11 particles with the logarithmic repulsion −ln r in a periodic 2D cell

11 identical classical particles lie in a periodic cell of area 11, which is a 1 : 2 rectangle. They and their images interact by v(r) = −ln r, in a uniform neutralizing background. Enclose e₀, the least value of the energy per particle e.

Bounds, including those on the frustration, are rounded outwards (lower ones down, upper ones up). Gaps come from the printed bounds.

The edges are 2.345, 4.69, and the wave exp(2πik·x) with indices (n₁ n₂) has k² = q/22, where q = 4n₁² + n₂². Take Ewald's split v = s + w with s = ½E₁(πr²), and let a hat denote the Fourier transform. Then e = b + ½ Σ s(r) + ½ Σ m ŵ(k). The first sum is over a particle's partners and images, averaged over particles, and the second over k ≠ 0, with m = |Σ exp(2πik·x)|²/121. The constant is b = [−ŝ(0) − w(0)]/2 = −0.680486. Both sums are nonnegative, so e₀ ≥ −0.6805.

A Bravais lattice fits if its reciprocal basis has integer indices with determinant ±11. The best found are:
basis | q | first three r (partners) | ½ Σ s | ½ Σ m ŵ | e, at most
(1 4) (2 −3) | 20, 25 | 0.953 (2), 1.066 (2), 1.297 (2) | 0.01148 | 0.01452 | −0.65448
(2 −1) (1 5) | 17, 29 | 0.879 (2), 1.148 (2), 1.348 (2) | 0.0156 | 0.0204 | −0.6444
(1 3) (3 −2) | 13, 40 | 0.769 (2), 1.348 (2), 1.365 (2) | 0.03038 | 0.04266 | −0.6074
(1 2) (3 −5) | 8, 61 | 0.603 (2), 1.206 (2), 1.665 (2) | 0.088 | 0.141 | −0.451
The best of 304 numerical descents is lower by 0.00039. A particle's nearest partners average 2.18 at 0.96–1.00, 0.36 at 1.01, 0.36 at 1.04, 0.36 at 1.08, 0.55 at 1.11 and 0.36 at 1.13, and its verified energy gives e₀ ≤ −0.65487.

Following Delsarte and Yudin, move a function g(x) = Σ g_k cos(2πk·x)/11 from the first sum to the second. Both stay nonnegative if g lies below s summed over images and g_k ≥ −ŵ(k), and the bound rises by [g₀ − g(0)]/2. Linear programs find g, and Taylor bounds on boxes prove the inequality. Gaps are relative to the 0.0256 between b and the upper bound. Unused waves have g_k = 0, so their ½ Σ m ŵ is dropped, which is listed for the best trial on the same scale. The relaxed (dual) optimum can give an unused wave an impossible m ≤ −0.002, and the first with k² < 5.5 is named.
q up to | waves | lower bound | gap | dropped | violated | seconds
5 | 10 | −0.6784 | 92% | 56% | m(1 2) = −0.56 | 0.2
13 | 20 | −0.6718 | 66% | 53% | m(0 4) = −0.20 | 0.2
20 | 36 | −0.6681 | 52% | 22% | m(2 4) = −0.063 | 0.3
49 | 76 | −0.65868 | 15% | under 0.1% | m(2 6) = −0.092 | 0.2
73 | 120 | −0.65817 | 13% | under 0.1% | m(4 4) = −0.042 | 0.3
109 | 174 | −0.65814 | 13% | under 0.1% | m(4 7) = −0.071 | 0.3
So −0.65814 ≤ e₀ ≤ −0.65487.

Some waves of the best certificate, with m averaged over those related by symmetry (uncertified; 0 means zero within the solvers' tolerance):
indices | number | q | k | ŵ | ŵ + g_k | m, relaxed | m, trial
(0 1) | 2 | 1 | 0.213 | 3.04 | 3.05 | 0 | 2×10⁻⁶
(0 2) | 2 | 4 | 0.426 | 0.494 | 0.494 | 0 | 2×10⁻⁹
(1 0) | 2 | 4 | 0.426 | 0.494 | 0.493 | 0 | 3×10⁻⁶
(1 1) | 4 | 5 | 0.477 | 0.343 | 0.337 | 0 | 0.0002
(1 2) | 4 | 8 | 0.603 | 0.140 | 0.127 | 0 | 0.0022
(0 3) | 2 | 9 | 0.640 | 0.108 | 0.0985 | 0 | 4×10⁻⁸
(1 3) | 4 | 13 | 0.769 | 0.0421 | 0.0277 | 0 | 0.0014
(0 4) | 2 | 16 | 0.853 | 0.0223 | 0.0137 | 0 | 0.00043
(2 0) | 2 | 16 | 0.853 | 0.0223 | 0.00508 | 0 | 1×10⁻⁸
(2 1) | 4 | 17 | 0.879 | 0.0182 | 0.00297 | 0 | 3×10⁻⁵
(1 4) | 4 | 20 | 0.953 | 0.0101 | 0.00094 | 0 | 0.33
(2 2) | 4 | 20 | 0.953 | 0.0101 | 0 | 0.21 | 0.063
(0 5) | 2 | 25 | 1.066 | 0.00394 | 0 | 0.48 | 0.15
(2 3) | 4 | 25 | 1.066 | 0.00394 | 0 | 0.74 | 0.58
(1 5) | 4 | 29 | 1.148 | 0.00192 | 0 | 0.038 | 0.0068
(2 4) | 4 | 32 | 1.206 | 0.00113 | 0.0016 | 0 | 0.0010
(0 6) | 2 | 36 | 1.279 | 0.000569 | 0 | 0.50 | 0.20
(3 0) | 2 | 36 | 1.279 | 0.000569 | 0 | 0.029 | 0.00035
(3 1) | 4 | 37 | 1.297 | 0.000480 | 0 | 0.0013 | 0.36
(1 7) | 4 | 53 | 1.552 | 3.41×10⁻⁵ | 0.0023 | 0 | 0.30
Over all waves, and from unrounded values, the trial's ½ Σ (ŵ + g_k) m is 87% of the gap, with 41% from (1 7), and its pairs' s − g is the rest.

The infinite triangular crystal has e = −0.66056. This cell provably frustrates it, by between 0.0024 and 0.0057 per particle.